Certifying the spin gap of a sawtooth ring of 4 triangles in the Hubbard model

The eight sites have one orbital each, and the 12 bonds are 1–2–3–4, 1–4, 1–5, 1–6, 2–5, 2–7, 3–7, 3–8, 4–6 and 4–8. The Hamiltonian is H = −t Σ hᵢⱼ + U Σ nᵢ↑nᵢ↓, where hᵢⱼ = Σσ (c†ᵢσ cⱼσ + h.c.) hops along a bond. Here t = −1 and U = 2, so energies are in units of |t|.

For 10 electrons in this finite lattice model, E(S) is the lowest energy with total spin S. Which spin lies lowest, and by how much?

Bounds are rounded outwards (lower ones down, upper ones up). Gaps and percentages come from the rounded numbers.

The one-electron levels are −2, −1.414 (twice), −1.236, 0, 1.414 (twice) and 3.236, so 10 free electrons close a shell below a gap of 1.414.

S | multiplets | free electrons | E(S) ≤ (numerical eigenvector)
0 | 1,176 | −12.13 | −6.197
1 | 1,512 | −10.71 | −5.111
2 | 420 | −8.06 | −3.106
3 | 28 | −3.41 | 0.586

The trial states suggest Δ = E(1) − E(0) ≈ 1.086, but a positive lower bound on Δ needs a lower bound on E(1) above −6.197. We minimize ⟨H⟩ over moments for which ⟨A†B⟩ is a positive semidefinite matrix, and verify the dual solution in interval arithmetic. The sector enters as ⟨A†Z⟩ = 0 for Z = Σnᵢ − 10 and the total Sᶻ − S and S⁺, which annihilate a multiplet's top state. Moments are averaged over the eight permutations of the sites that preserve H. Rung 0 draws A and B from 1, cᵢσ, nᵢ, nᵢ↑nᵢ↓, cᵢ↑cᵢ↓ and the spins Sᵢ, and each later rung adds a family, all together with adjoints, spin-rotated images and i ↔ j.

rung | added | moments | seconds | E(0) ≥ | E(1) ≥ | Δ ≥ | Δ ≤
0 | – | 42 and 72 | 0.07 | −8.129 | −6.715 | −0.518 | 3.018
1 | nᵢ↓cᵢ↑ on the 8 sites | 56 and 100 | 0.07 | −6.397 | −5.540 | 0.657 | 1.286
2 | Sᶻᵢcⱼ↑ + S⁻ᵢcⱼ↓ on the 12 bonds | 127 and 251 | 0.3 | −6.280 | −5.338 | 0.859 | 1.169
3 | Sᶻᵢcₖ↑ + S⁻ᵢcₖ↓ on the 14 pairs i, k two bonds apart | 263 and 565 | 1.2 | −6.232 | −5.269 | 0.928 | 1.121
4 | nᵢcⱼ↑ on the 12 bonds | 404 and 869 | 3.1 | −6.224 | −5.216 | 0.981 | 1.113
5 | c†ⱼ↓cᵢ↑cᵢ↓ on the 12 bonds | 584 and 1245 | 4.9 | −6.211 | −5.187 | 1.010 | 1.100
6 | c†ᵢσ cⱼσ′ and cᵢσ cⱼσ′ on the 12 bonds | 632 and 1376 | 5.4 | −6.211 | −5.182 | 1.015 | 1.100

Rung 1 is the first to prove Δ > 0, and the last bracket is 7.8% as wide as the expected gap. For the other spins, rung 0 without the condition on S⁺ gives E(S) ≥ −4.065 for all S ≥ 2. So the ground state is a singlet, and these bounds put every other spin at least 1.015 higher. Here the sectors are small enough for verified Cholesky factorizations of H − E. With the numerical eigenvectors they give −6.1971 ≤ E(0) ≤ −6.1970 and −5.1117 ≤ E(1) ≤ −5.1116, so 1.0853 ≤ Δ ≤ 1.0855. The differences of each rung's two lower bounds, 0.857, 0.942, 0.963, 1.008, 1.024 and 1.029 from rung 1 on, are only estimates. At rung 6, a rotation-invariant mixture with only ⟨S²⟩ ≥ 2 has 632 moments and gives E(1) ≥ −5.856, a loss of 0.674. Keeping Sᶻ = 1 but dropping the condition on S⁺ gives −5.182, with no loss at these digits.

Some uncertified moments at rung 6, beside the symmetry-averaged trial states', are:

moment | S = 0, optimum | S = 0, trial | S = 1, optimum | S = 1, trial
⟨Sᶻ₁⟩ | 0.000 | 0.000 | 0.050 | 0.046
⟨Sᶻ₅⟩ | 0.000 | 0.000 | 0.200 | 0.204
⟨h₁₂⟩ | −0.698 | −0.697 | −0.719 | −0.716
⟨h₁₅⟩ | −1.122 | −1.124 | −0.937 | −0.942
electrons per orbital at −1.414 | 1.977 | 1.979 | 1.969 | 1.976
electrons per orbital at −1.236 | 1.971 | 1.969 | 1.943 | 1.955
electrons per orbital at 0.000 | 1.949 | 1.958 | 1.052 | 1.024
electrons per orbital at 1.414 | 0.057 | 0.052 | 0.527 | 0.527

For other values of U the first rungs give these lower bounds on Δ.

U | E(0) ≤ | E(1) ≤ | difference | rung 1 | rung 2 | rung 3 | rung 4 | rung 5 | rung 6
−8 | −43.630 | −38.693 | 4.937 | 3.427 | 3.834 | 4.016 | 4.263 | 4.507 | 4.510
−2 | −18.828 | −16.996 | 1.832 | 1.363 | 1.454 | 1.514 | 1.620 | 1.739 | 1.745
1 | −9.073 | −7.831 | 1.242 | 1.070 | 1.138 | 1.179 | 1.204 | 1.217 | 1.219
4 | −0.900 | −0.065 | 0.835 | 0.071 | 0.434 | 0.525 | 0.610 | 0.658 | 0.667
8 | 8.523 | 9.082 | 0.559 | −0.532 | −0.009 | 0.088 | 0.221 | 0.276 | 0.283
16 | 25.613 | 25.983 | 0.370 | −0.962 | −0.293 | −0.190 | −0.021 | 0.035 | 0.042